Bottom of the lowest band, from local energies, in an orthorhombic lattice with space group Pnc2

A particle in the infinite continuum has H = −∇² + V, where

V = 0.6 C₁ + 0.8 C₂ + 0.5 C₃ − 0.8 C₄
C₁ = cos x
C₂ = sin x sin y
C₃ = cos y cos z
C₄ = cos x cos y sin z

The coordinates are the phases bᵢ·r of the cell's reciprocal basis, so ∇² = ∂x² + 1.5∂y² + 2∂z², with energies in units of ħ²b₁²/2m. Reciprocal vectors G = (h, j, l) have integer entries, and |G|² = h² + 1.5j² + 2l². Bound the least energy E₀, which is measured from V's mean.

Bounds are rounded outwards (lower ones down, upper ones up). Percentages come from the printed numbers.

Term by term V ≥ −(0.6×1 + 0.8×1 + 0.5×1 + 0.8×1) = −2.7, and subdividing the cell proves V ≥ v = −1.55. To improve on E₀ ≥ −1.55, write H = (∇ + ∇S)†·(∇ + ∇S) + ε, with S real and periodic. Here ε = V + ∇²S − |∇S|² is the local energy of exp(−S). The first term is nonnegative and annihilates exp(−S), so min ε ≤ E₀ ≤ max ε (Barta).

Build S from C₁, C₂, C₃ and C₄. Each symmetrized wave C below has −∇²C = tC, so its coefficient in ∇Cᵢ·∇Cⱼ is that in CᵢCⱼ times (tᵢ + tⱼ − t)/2.

wave | t | size at most
C₁ | 1 | 1
C₂ | 2.5 | 1
C₃ | 3.5 | 1
C₄ | 4.5 | 1
C₅ = cos y sin z | 3.5 | 1
C₆ = cos 2x | 4 | 1
C₇ = cos x cos y cos z | 4.5 | 1
C₈ = sin 2x sin y | 5.5 | 1
C₉ = cos 2y | 6 | 1
C₁₀ = cos 2x cos y sin z | 7.5 | 1
C₁₁ = cos 2z | 8 | 1
C₁₂ = sin x sin 2y cos z | 9 | 1
C₁₃ = cos x sin 2z | 9 | 1
C₁₄ = cos 2x cos 2y | 10 | 1
C₁₅ = sin 2x sin 2y sin z | 12 | 1
C₁₆ = cos 2x cos 2z | 12 | 1
C₁₇ = cos 2y cos 2z | 14 | 1
C₁₈ = cos x cos 2y sin 2z | 15 | 1
C₁₉ = cos 2x cos 2y cos 2z | 18 | 1

C₁² = 1/2 + (1/2) C₆, so |∇C₁|² = 1/2 − (1/2) C₆
C₁C₂ = (1/2) C₈, so ∇C₁·∇C₂ = −(1/2) C₈
C₁C₃ = C₇, so ∇C₁·∇C₃ = 0
C₁C₄ = (1/2) C₅ + (1/2) C₁₀, so ∇C₁·∇C₄ = (1/2) C₅ − (1/2) C₁₀
C₂² = 1/4 − (1/4) C₆ − (1/4) C₉ + (1/4) C₁₄, so |∇C₂|² = 5/8 − (1/8) C₆ + (1/8) C₉ − (5/8) C₁₄
C₂C₃ = (1/2) C₁₂, so ∇C₂·∇C₃ = −(3/4) C₁₂
C₂C₄ = (1/4) C₁₅, so ∇C₂·∇C₄ = −(5/8) C₁₅
C₃² = 1/4 + (1/4) C₉ + (1/4) C₁₁ + (1/4) C₁₇, so |∇C₃|² = 7/8 + (1/8) C₉ − (1/8) C₁₁ − (7/8) C₁₇
C₃C₄ = (1/4) C₁₃ + (1/4) C₁₈, so ∇C₃·∇C₄ = −(1/8) C₁₃ − (7/8) C₁₈
C₄² = 1/8 + (1/8) C₆ + (1/8) C₉ − (1/8) C₁₁ + (1/8) C₁₄ − (1/8) C₁₆ − (1/8) C₁₇ − (1/8) C₁₉, so |∇C₄|² = 9/16 + (5/16) C₆ + (3/16) C₉ − (1/16) C₁₁ − (1/16) C₁₄ + (3/16) C₁₆ + (5/16) C₁₇ + (9/16) C₁₉

For S = s₁C₁ + s₂C₂ + s₃C₃ + s₄C₄, ε has mean −0.5 s₁² − 0.625 s₂² − 0.875 s₃² − 0.5625 s₄², and its terms include C₁ times 0.6 − s₁, C₂ times 0.8 − 2.5 s₂, C₃ times 0.5 − 3.5 s₃ and C₄ times −0.8 − 4.5 s₄.

The coefficients 0.6, 0.32, 1/7 and −8/45 would make ∇²S cancel V. Tuned for a term-by-term estimate, S = 0.16 C₁ + 0.32 C₂ + 0.14 C₃ − 0.18 C₄ gives
ε = −0.112175 + 0.44 C₁ + 0.01 C₃ + 0.01 C₄ + 0.0288 C₅ + 0.015475 C₆ + 0.0512 C₈ − 0.021325 C₉ − 0.0288 C₁₀ + 0.004475 C₁₁ + 0.0672 C₁₂ − 0.0063 C₁₃ + 0.066025 C₁₄ − 0.072 C₁₅ − 0.006075 C₁₆ + 0.007025 C₁₇ − 0.0441 C₁₈ − 0.018225 C₁₉.
The waves add up to at most 0.8971 in size, so E₀ ≥ −1.010.

Tuned for the true minimum, S = 0.31 C₁ + 0.24 C₂ + 0.13 C₃ − 0.18 C₄ gives
ε = −0.1170625 + 0.29 C₁ + 0.2 C₂ + 0.045 C₃ + 0.01 C₄ + 0.0558 C₅ + 0.045125 C₆ + 0.0744 C₈ − 0.0153875 C₉ − 0.0558 C₁₀ + 0.0041375 C₁₁ + 0.0468 C₁₂ − 0.00585 C₁₃ + 0.038025 C₁₄ − 0.054 C₁₅ − 0.006075 C₁₆ + 0.0046625 C₁₇ − 0.04095 C₁₈ − 0.018225 C₁₉.
At (π, 0, π), ε ≈ −0.400, and subdivision proves −0.432 ≤ ε ≤ 0.36 everywhere.

Since min ε is concave in S, it can be maximized numerically, and then proved by subdivision. The listed waves join S in order of their terms' sizes in the last ε above. The shortfall is measured from the upper end of −0.2496 ≤ E₀ ≤ −0.2495, which Ritz's method and a Schur complement give in 486 fully symmetric functions (the ground state is positive, so it has that symmetry).

waves in S | rounded coefficients of C₁, C₂, C₃, C₄ | E₀ ≥ | relative shortfall | time
C₁, C₂, C₃ and C₄ | 0.31, 0.24, 0.13, −0.18 | −0.427 | 71% | 0.2 s
+ C₅, C₈ | 0.38, 0.25, 0.13, −0.15 | −0.377 | 51% | 0.3 s
+ C₁₀, C₁₂, C₁₅ | 0.38, 0.25, 0.13, −0.17 | −0.369 | 48% | 0.3 s
+ C₆, C₉, C₁₄, C₁₈, C₁₉ | 0.48, 0.29, 0.14, −0.17 | −0.290 | 16% | 2.8 s
+ C₇, C₁₁, C₁₃, C₁₆, C₁₇ | 0.48, 0.29, 0.14, −0.17 | −0.283 | 13% | 3.8 s
+ 19 more from the previous row's ε | 0.52, 0.30, 0.14, −0.17 | −0.266 | 6.6% | 1.4 s

Second-order perturbation theory gives −0.6²×(1/2)/1 − 0.8²×(1/4)/2.5 − 0.5²×(1/4)/3.5 − 0.8²×(1/8)/4.5 ≈ −0.2796, which is provably too low, by about 12% of |E₀|.

Scale V by λ, and compare the first row's bound and relative shortfall with those of the Schur complement on the 8 functions of least t, which lowers λV among the rest to a floor proved afresh for each λ. Barta's bounds use the unrounded coefficients.

λ | E₀ at most | floor of λV | rounded coefficients in S | Barta | Schur
0.25 | −0.0173234 | −0.386 | 0.12, 0.076, 0.035, −0.047 | −0.0421 (143%) | −0.0173254 (0.012%)
1 | −0.2495 | −1.55 | 0.31, 0.24, 0.13, −0.18 | −0.427 (71%) | −0.2511 (0.64%)
4 | −2.40 | −6.18 | 0.64, 0.57, 0.38, −0.54 | −3.04 (27%) | −2.85 (19%)
16 | −15.6 | −24.7 | 1.2, 1.1, 0.93, −1.3 | −17.0 (9.0%) | −22.9 (47%)

Barta's bound is the higher only at λ = 16.